Freezing one spin at a time: a lower bound for a 12-site piece of the triangular lattice in the Hubbard model

The sites, with one orbital each, lie on a triangular grid:

               1
 2   3   4   5
   6   7   8   9  10
        11      12

The 19 nearest-neighbour bonds are 2–3–4–5, 6–7–8–9–10, 1–5, 2–6, 3–6, 3–7, 4–7, 4–8, 5–8, 5–9, 7–11, 8–11, 9–12 and 10–12. The Hamiltonian is H = −t Σ hᵢⱼ + U Σ nᵢ↑nᵢ↓, where hᵢⱼ = Σσ (c†ᵢσ cⱼσ + h.c.) hops along a bond. Here t = 1 and U = 3, so energies are in units of t.

We bound E₀, the lowest energy of this finite lattice model with 12 electrons, from below using only 12×12 matrices.

Bounds are rounded outwards (lower ones down, upper ones up), unless marked “about”. Gaps and percentages come from the printed numbers.

The one-electron levels are −3.755, −2.472, −1.598, −0.975, −0.153, 0.208, 0.747, 1, 1.333, 1.556, 1.952 and 2.158, so 12 free electrons close a shell below a gap of 0.539. Minimizing the one-body part and the interaction separately gives about −17.49. From above, the best determinant found, with Sᶻ = 1, gives −8.541 and a Lanczos vector of spin 0 over 853,776 determinants gives E₀ ≤ −9.882, a correlation energy of 1.341.

Every multiplet has a state with six electrons of each spin. Write H = H↑ + H↓, where H↑ has the up spins' one-body terms and half of the interaction. The down electrons don't move in H↑ (a Falicov–Kimball model), so its minimum is found by freezing them on six sites, raising those by 1.5, and filling the lowest six levels. H↓ has the same minimum. There are 924 patterns, in 672 symmetry classes, and all were bounded in interval arithmetic in 0.03 s. These are the lowest eight and the highest two. A bond is cut if just one of its ends holds a frozen electron.

frozen on | equivalent patterns | bonds cut | moving electrons there | energy ≥
{2, 3, 5, 7, 8, 10} | 2 | 14 | 1.46 | −5.6873
{3, 5, 6, 7, 8, 10} | 2 | 13 | 1.55 | −5.6792
{3, 6, 7, 8, 9, 10} | 2 | 11 | 1.63 | −5.6445
{3, 4, 6, 8, 9, 10} | 2 | 12 | 1.56 | −5.6367
{3, 5, 6, 7, 9, 10} | 2 | 12 | 1.67 | −5.5951
{2, 3, 7, 8, 9, 10} | 2 | 12 | 1.56 | −5.5895
{3, 5, 6, 8, 9, 10} | 2 | 12 | 1.69 | −5.5846
{2, 3, 6, 7, 8, 10} | 2 | 9 | 1.71 | −5.5760
{1, 4, 5, 7, 8, 11} | 1 | 5 | 2.21 | −4.4385
{1, 2, 4, 5, 6, 11} | 1 | 10 | 1.82 | −4.4337

With {2, 3, 5, 7, 8, 10} frozen, the filled levels are −2.901, −1.861, −0.980, −0.524, −0.067 and 0.645, and the next is 1.648. No pattern cuts more than its 14 bonds. Before rounding, the filled levels add up to the table's first energy, so E₀ ≥ 2×(−5.6873) = −11.3746. That closes 80% of the distance from −17.49 to the upper bound and leaves 111% of the correlation energy.

Nothing yet makes the frozen and the moving electrons share one density, as the two spins do at Sᶻ = 0 in any multiplet. Adding Σ wᵢ(nᵢ↑ − nᵢ↓) to H↑ and subtracting it from H↓ leaves H unchanged, and keeps the halves mirror images. A moving electron now pays wᵢ and a frozen one −wᵢ. The table gives mean densities per spin and site for the pattern above, each rounded on its own, and tuned values of w, with w₁ = 0.

equivalent sites | frozen | moving | trial state | w
1 | 0 | 0.90 | 0.60 | 0
2 | 1 | 0.18 | 0.50 | −0.26
3 | 1 | 0.25 | 0.47 | −0.42
4 | 0 | 0.73 | 0.53 | −0.27
5 | 1 | 0.31 | 0.53 | −0.22
6 | 0 | 0.62 | 0.48 | −0.33
7 | 1 | 0.25 | 0.47 | −0.4
8 | 1 | 0.29 | 0.49 | −0.43
9 | 0 | 0.71 | 0.50 | −0.39
10, 12 | 1/2 | 0.49 | 0.46 | −0.34
11 | 0 | 0.79 | 0.52 | −0.28

lowest patterns now | bonds cut | filled levels' sum ≥ | Σw over the pattern | energy ≥
{1, 2, 4, 9, 10, 11} | 13 | −6.8396 | −1.54 | −5.2996
{2, 3, 5, 7, 8, 10} | 14 | −7.3681 | −2.07 | −5.2981
{1, 4, 7, 9, 10, 11} | 12 | −6.9768 | −1.68 | −5.2968
{3, 4, 5, 6, 9, 10} | 11 | −7.2648 | −1.97 | −5.2948
{1, 4, 9, 10, 11, 12} | 9 | −6.9144 | −1.62 | −5.2944
{1, 3, 6, 9, 10, 11} | 12 | −7.0535 | −1.76 | −5.2935

So E₀ ≥ 2×(−5.2996) = −10.5992, and the gap shrinks by 52%, to 53% of the correlation energy. For other U and electron numbers N the same steps give:

U | N | a lowest pattern at w = 0 | bonds cut | E₀ ≥ | with tuned w | E₀ ≤ (determinant)
−4 | 12 | {1, 4, 6, 9, 10, 11} | 14 | −34.050 | −33.594 | −31.493
0.5 | 12 | {3, 6, 7, 8, 10, 12} | 11 | −16.268 | −15.987 | −15.916
2 | 12 | {3, 5, 6, 7, 8, 10} | 13 | −13.064 | −12.331 | −11.264
4 | 12 | {2, 3, 5, 7, 8, 10} | 14 | −10.050 | −9.236 | −6.632
8 | 12 | {2, 3, 5, 7, 8, 10} | 14 | −6.579 | −5.947 | −3.455
16 | 12 | {2, 3, 5, 7, 8, 10} | 14 | −3.619 | −3.349 | −1.746
3 | 6 | {1, 2, 11} | 5 | −14.900 | −14.003 | −13.158
3 | 8 | {1, 2, 4, 6} | 8 | −15.256 | −14.741 | −13.642
3 | 10 | {2, 7, 8, 10, 12} | 12 | −13.837 | −13.505 | −11.864
3 | 14 | {3, 4, 5, 6, 7, 8, 9} | 7 | −7.137 | −5.984 | −4.096
3 | 16 | {3, 4, 5, 6, 7, 8, 9, 11} | 5 | −1.100 | 0.240 | 1.703
3 | 18 | {1, 3, 4, 5, 6, 7, 8, 9, 11} | 4 | 7.007 | 7.967 | 8.875